Ising model on the Cairo pentagonal lattice, with J₁, J₂, J₃, J₄, J₅ and J₇

The infinite Cairo pentagonal lattice has sites (0,0), (4,4) of type A and (1,−3), (−3,−1), (3,1), (−1,3) of type B, repeated with periods (8,0) and (0,8), with metric R² = x² + y². Each site has a spin σ = ±1, and H = Σ J σᵢσⱼ, counting each pair once, with couplings labelled by symmetry class.

class | R² | example | pairs per site
1 | 8 | (5,−1) to (3,1), B–B | 1/3
2 | 10 | (0,0) to (3,1), A–B | 4/3
3 | 20 | (3,1) to (−1,3), B–B | 4/3
4 | 26 | (0,0) to (1,5), A–B | 4/3
5 | 32 | (0,0) to (4,4), A–A | 2/3
7 | 52 | (1,−3) to (−5,1), B–B | 4/3

Bound the ground-state energy per site, E₀, for (J₁, J₂, J₃, J₄, J₅, J₇) = (3, −2, −1, −1, 1, 1), (3, 1, 1, −1, −3, −1), (−10, 1, 6, 2, −1, −4), (3, −2, −2, −1, −2, 3) and (4, 1, −3, 2, 1, 2).

With spatial averages C = ⟨σᵢσⱼ⟩, the energy per site is E = (1/3)J₁C₁ + (4/3)J₂C₂ + (4/3)J₃C₃ + (4/3)J₄C₄ + (2/3)J₅C₅ + (4/3)J₇C₇. An inequality that holds in every state of a small cluster can be averaged over all the cluster's symmetry images. That makes it a linear constraint on these moments in any configuration, periodic or not. Below, a, b, c, … are the values on a cluster's sites, in order, and brackets give the classes of their pairs. Each step adds a constraint that the last optimum violates, and minimizes E again. The steps were picked from a wider search, with the final certificate known.

For (3, −2, −1, −1, 1, 1), E = C₁ − (8/3)C₂ − (4/3)C₃ − (4/3)C₄ + (2/3)C₅ + (4/3)C₇. Term by term, E ≥ −25/3 at the moments (C₁, C₂, C₃, C₄, C₅, C₇) = (−1, 1, 1, 1, −1, −1).
On the triangle a (1,−3), b (0,0), c (−5,1) [ab in class 2; bc in 4; ac in 7], ⟨(a−b+c)²⟩ = 3 − 2C₂ − 2C₄ + 2C₇ ≥ 1, as the sum is odd, so L₁ = 1 − C₂ − C₄ + C₇ ≥ 0. It was −2 at the last optimum; now linear programming gives E ≥ −17/3 at (−1, 1, 1, 1, −1, 1).
On the triangle a (0,0), b (3,1), c (4,4) [ab, bc in 2; ac in 5], (a−b+c)² ≥ 1 gives L₂ = 1 − 2C₂ + C₅ ≥ 0. It was −2; now E ≥ −13/3 at (−1, 1, 1, 1, 1, 1).
On (3,1), (−1,3), (1,5) [bc in 1; ab, ac in 3], (b+c−a)² ≥ 1 gives L₃ = 1 + C₁ − 2C₃ ≥ 0. It was −2; now E ≥ −3 at (−1, 1, 0, 1, 1, 1).
On (5,−1), (0,0), (3,1) [ac in 1; bc in 2; ab in 4], (a−b+c)² ≥ 1 gives L₄ = 1 + C₁ − C₂ − C₄ ≥ 0. It was −2, but (−1, 1, 0, −1, 1, −1) still reaches −3.
On (5,−1), (−1,3), (1,5) [bc in 1; ab, ac in 7], (a+b+c)² ≥ 1 gives L₅ = 1 + C₁ + 2C₇ ≥ 0. It was −2; now E ≥ −25/9 at (−1/3, 1, 1/3, −1/3, 1, −1/3).
The certificate is E + 25/9 = (10/9)L₁ + (2/3)L₂ + (2/3)L₃ + (2/9)L₄ + (1/9)L₅, in which no term is negative. From above, a search of periodic cells suggests σ = −1 only where y ≡ 0, 1, 3, 4, 5, 7, 8, 11, 21 mod 24 (18-site cell). Per cell 4 of 6, 4 of 24, 8 of 24, 12 of 24, 4 of 12 and 16 of 24 pairs are antiparallel, and the moments are (−1/3, 2/3, 1/3, 0, 1/3, −1/3), so E₀ = −25/9.
Relative to the ordering energy (a uniformly random configuration’s energy minus this one’s), 25/9, the gap went 200%, 104%, 56%, 8.0%, 8.0%, 0, and dropping one constraint reopens it to 80% (L₁), 48% (L₂), 32% (L₃), 8.0% (L₄) or 8.0% (L₅). The simpler choice of σ = +1 everywhere has moments (1, 1, 1, 1, 1, 1), so the certificate's nonzero term is L₅ = 4, and it lies (1/9)·4 = 4/9 above the lower bound.

For (3, 1, 1, −1, −3, −1), E = C₁ + (4/3)C₂ + (4/3)C₃ − (4/3)C₄ − 2C₅ − (4/3)C₇. With L₁ to L₅, E ≥ −25/3 at (−1, −1, −1, 1, 1, 1).
On (4,−4), (0,0), (3,1) [bc in 2; ac in 4; ab in 5], (b+c−a)² ≥ 1 gives L₆ = 1 + C₂ − C₄ − C₅ ≥ 0. It was −2; now E ≥ −17/3 at (−1, −1, −1, −1, 1, 1).
On the sites of L₅, (b+c−a)² ≥ 1 gives L₇ = 1 + C₁ − 2C₇ ≥ 0. It was −2; now E ≥ −13/3 at (−1, −1, −1, −1, 1, 0).
On the sites of L₃, (a+b+c)² ≥ 1 gives L₈ = 1 + C₁ + 2C₃ ≥ 0. It was −2; now E ≥ −11/3 at (1, −1, −1, −1, 1, 1).
On (5,−1), (3,1), (−1,3) [ab in 1; bc in 3; ac in 7], (b+c−a)² ≥ 1 gives L₉ = 1 − C₁ + C₃ − C₇ ≥ 0. It was −2; now E ≥ −10/3 at (0, −1, −1/2, −1, 1, 1/2).
The certificate is E + 10/3 = (4/3)L₆ + (7/12)L₇ + (7/12)L₈ + (1/6)L₉ + (2/3)(1 − C₅). Take σ = +1 only where y ≡ 1, 5, 11, 15 mod 16 (12-site cell). Per cell 2 of 4, 8 of 16, 12 of 16, 8 of 16, 0 of 8 and 4 of 16 pairs are antiparallel, and the moments are (0, 0, −1/2, 0, 1, 1/2), so E₀ = −10/3.
Relative to the ordering energy, 10/3, the gap went 150%, 70%, 30%, 10%, 0, and dropping one constraint reopens it to 80% (L₆), 30% (L₇), 30% (L₈) or 10% (L₉). The simpler choice of σ = −1 only where x ≡ 0, 4, 7 mod 8 (6-site cell) has moments (0, −1/2, 0, −1/2, 1, 0), so the certificate's nonzero terms are L₇ = 1, L₈ = 1 and L₉ = 1, and it lies (7/12)·1 + (7/12)·1 + (1/6)·1 = 4/3 above the lower bound.

For (−10, 1, 6, 2, −1, −4), E = −(10/3)C₁ + (4/3)C₂ + 8C₃ + (8/3)C₄ − (2/3)C₅ − (16/3)C₇. With L₁ to L₉, E ≥ −34/3 at (0, −1, −1/2, −1, 1, 1/2).
On (0,0), (3,1), (1,5) [ab in 2; bc in 3; ac in 4], (a+b+c)² ≥ 1 gives L₁₀ = 1 + C₂ + C₃ + C₄ ≥ 0. It was −3/2; now E ≥ −28/3 at (0, 1/2, −1/2, −1, 1, 1/2).
On the sites of L₆, (a−b+c)² ≥ 1 gives L₁₁ = 1 − C₂ + C₄ − C₅ ≥ 0. It was −3/2; now E ≥ −25/3 at (0, −1/4, −1/2, −1/4, 1, 1/2).
The certificate is E + 25/3 = (5/12)L₇ + (3/4)L₈ + (9/2)L₉ + 2L₁₀ + (2/3)L₁₁. Take σ = +1 only where x − y ≡ 0, 2, 10, 12, 20, 22, 30 mod 32 (24-site cell). Per cell 4 of 8, 16 of 32, 24 of 32, 24 of 32, 4 of 16 and 8 of 32 pairs are antiparallel, and the moments are (0, 0, −1/2, −1/2, 1/2, 1/2), so E₀ = −25/3.
Relative to the ordering energy, 25/3, the gap went 36%, 12%, 0, and dropping one constraint reopens it to 6.7% (L₇), 12% (L₈), 108% (L₉), 36% (L₁₀) or 12% (L₁₁). The simpler choice of σ = −1 only where y ≡ 0, 3, 5, 9, 12, 15 mod 16 (12-site cell) has moments (0, 0, −1/2, −1/2, 0, 1/2), so the certificate's nonzero term is L₁₁ = 1/2, and it lies (2/3)·(1/2) = 1/3 above the lower bound.

For (3, −2, −2, −1, −2, 3), E = C₁ − (8/3)C₂ − (8/3)C₃ − (4/3)C₄ − (4/3)C₅ + 4C₇. With L₁ to L₁₁, E ≥ −7 at (1, 0, 1, 0, 1, −1).
On the sites of L₉, (a−b+c)² ≥ 1 gives L₁₂ = 1 − C₁ − C₃ + C₇ ≥ 0. It was −2; now E ≥ −17/3 at (0, 1/4, 1/2, 1/4, 1, −1/2).
On a (5,−1), b (0,0), c (3,1), d (−1,3), e (1,5) [ac, de in 1; bc, bd in 2; cd, ce in 3; ab, be in 4; ad, ae in 7], ⟨(a−b−c+d+e)²⟩ = 5 − 4C₃ − 4C₄ + 4C₇ ≥ 1, so L₁₃ = 1 − C₃ − C₄ + C₇ ≥ 0. It was −1/4; now E ≥ −16/3 at (0, 1/2, 1/2, 0, 1/2, −1/2).
The certificate is E + 16/3 = (4/3)L₁ + (7/12)L₃ + (7/12)L₅ + (4/3)L₁₁ + (1/6)L₁₂ + (4/3)L₁₃. Take σ = −1 only at (−5,−7), (3,−7), (−1,−5), (−4,−4), (−7,−3), (1,−3), (−11,−1), (−3,−1), (13,−1), (−8,0), (0,0), (3,1), (−1,3), (−4,4), (4,4), (1,5), (−3,7), (0,8), (8,8), (3,9), (−1,11), (7,11), (4,12), (1,13), with periods (16,16), (16,−16) (48-site cell). Per cell 8 of 16, 16 of 64, 16 of 64, 32 of 64, 8 of 32 and 48 of 64 pairs are antiparallel, which matches the optimum, so E₀ = −16/3.
Relative to the ordering energy, 16/3, the gap went 31%, 6.3%, 0, and dropping one constraint reopens it to 6.3% (L₁), 6.3% (L₃), 19% (L₅), 25% (L₁₁), 1.3% (L₁₂) or 6.3% (L₁₃). For general couplings the multipliers are (2J₅ − 4J₂)/3 on L₁, (J₁ − 6J₂ − 6J₃ + 4J₄ + 5J₅ − 2J₇)/12 on L₃, (J₁ + 2J₂ + 2J₃ + 4J₄ + J₅ + 6J₇)/12 on L₅, −2J₅/3 on L₁₁, (4J₄ + 3J₅ + 2J₇ − J₁ − 2J₂ − 2J₃)/6 on L₁₂ and (4J₂ − 4J₄ − 4J₅)/3 on L₁₃. Varying J₅ alone, the proof holds for −7/3 ≤ J₅ ≤ −1. Below −7/3 the structure is beaten by σ = +1 only where y ≡ 1, 3 mod 12 (18-site cell), with moments (−1/3, 1/3, 1/3, 1/3, 1, −1/3).

For (4, 1, −3, 2, 1, 2), E = (4/3)C₁ + (4/3)C₂ − 4C₃ + (8/3)C₄ + (2/3)C₅ + (8/3)C₇. With L₁ to L₁₃, E ≥ −22/3 at (0, −1/2, 1/2, −1, −1, −1/2).
On (0,0), (−5,1), (1,5) [ab, ac in 4; bc in 7], (a+b+c)² ≥ 1 gives L₁₄ = 1 + 2C₄ + C₇ ≥ 0. It was −3/2; now E ≥ −6 at (0, −1, 1/2, −1/4, −1, −1/2).
On the sites of L₂, (a+b+c)² ≥ 1 gives L₁₅ = 1 + 2C₂ + C₅ ≥ 0. It was −2; now E ≥ −14/3 at (0, −3/4, 1/2, −1/4, 1/2, −1/2).
On a (5,−1), b (0,0), c (−1,3), d (4,4), e (1,5) [ce in 1; bc, de in 2; ab, ad, be, cd in 4; bd in 5; ac, ae in 7], ⟨(a+b+c+d+e)²⟩ = 5 + 2C₁ + 4C₂ + 8C₄ + 2C₅ + 4C₇ ≥ 1, so L₁₆ = 2 + C₁ + 2C₂ + 4C₄ + C₅ + 2C₇ ≥ 0. It was −1; now E ≥ −4 at (0, −2/3, 1/2, 0, 1/3, −1/2).
The certificate is E + 4 = (3/2)L₃ + (1/6)L₅ + L₁₂ + (2/3)L₁₆. Take σ = −1 only where y ≡ 0, 1, 3, 8, 13, 15 mod 16 (12-site cell). Per cell 2 of 4, 8 of 16, 4 of 16, 8 of 16, 8 of 8 and 12 of 16 pairs are antiparallel, and the moments are (0, 0, 1/2, 0, −1, −1/2), so E₀ = −4.
Relative to the ordering energy, 4, the gap went 83%, 50%, 17%, 0, and dropping one constraint reopens it to 50% (L₃), 2.4% (L₅), 28% (L₁₂) or 17% (L₁₆). In this structure (0,0) and its periodic copies can each change at no cost, and no two share a term, so the residual entropy is at least (1/12) ln 2 per site.

The searches whose results were kept took 0.3 s.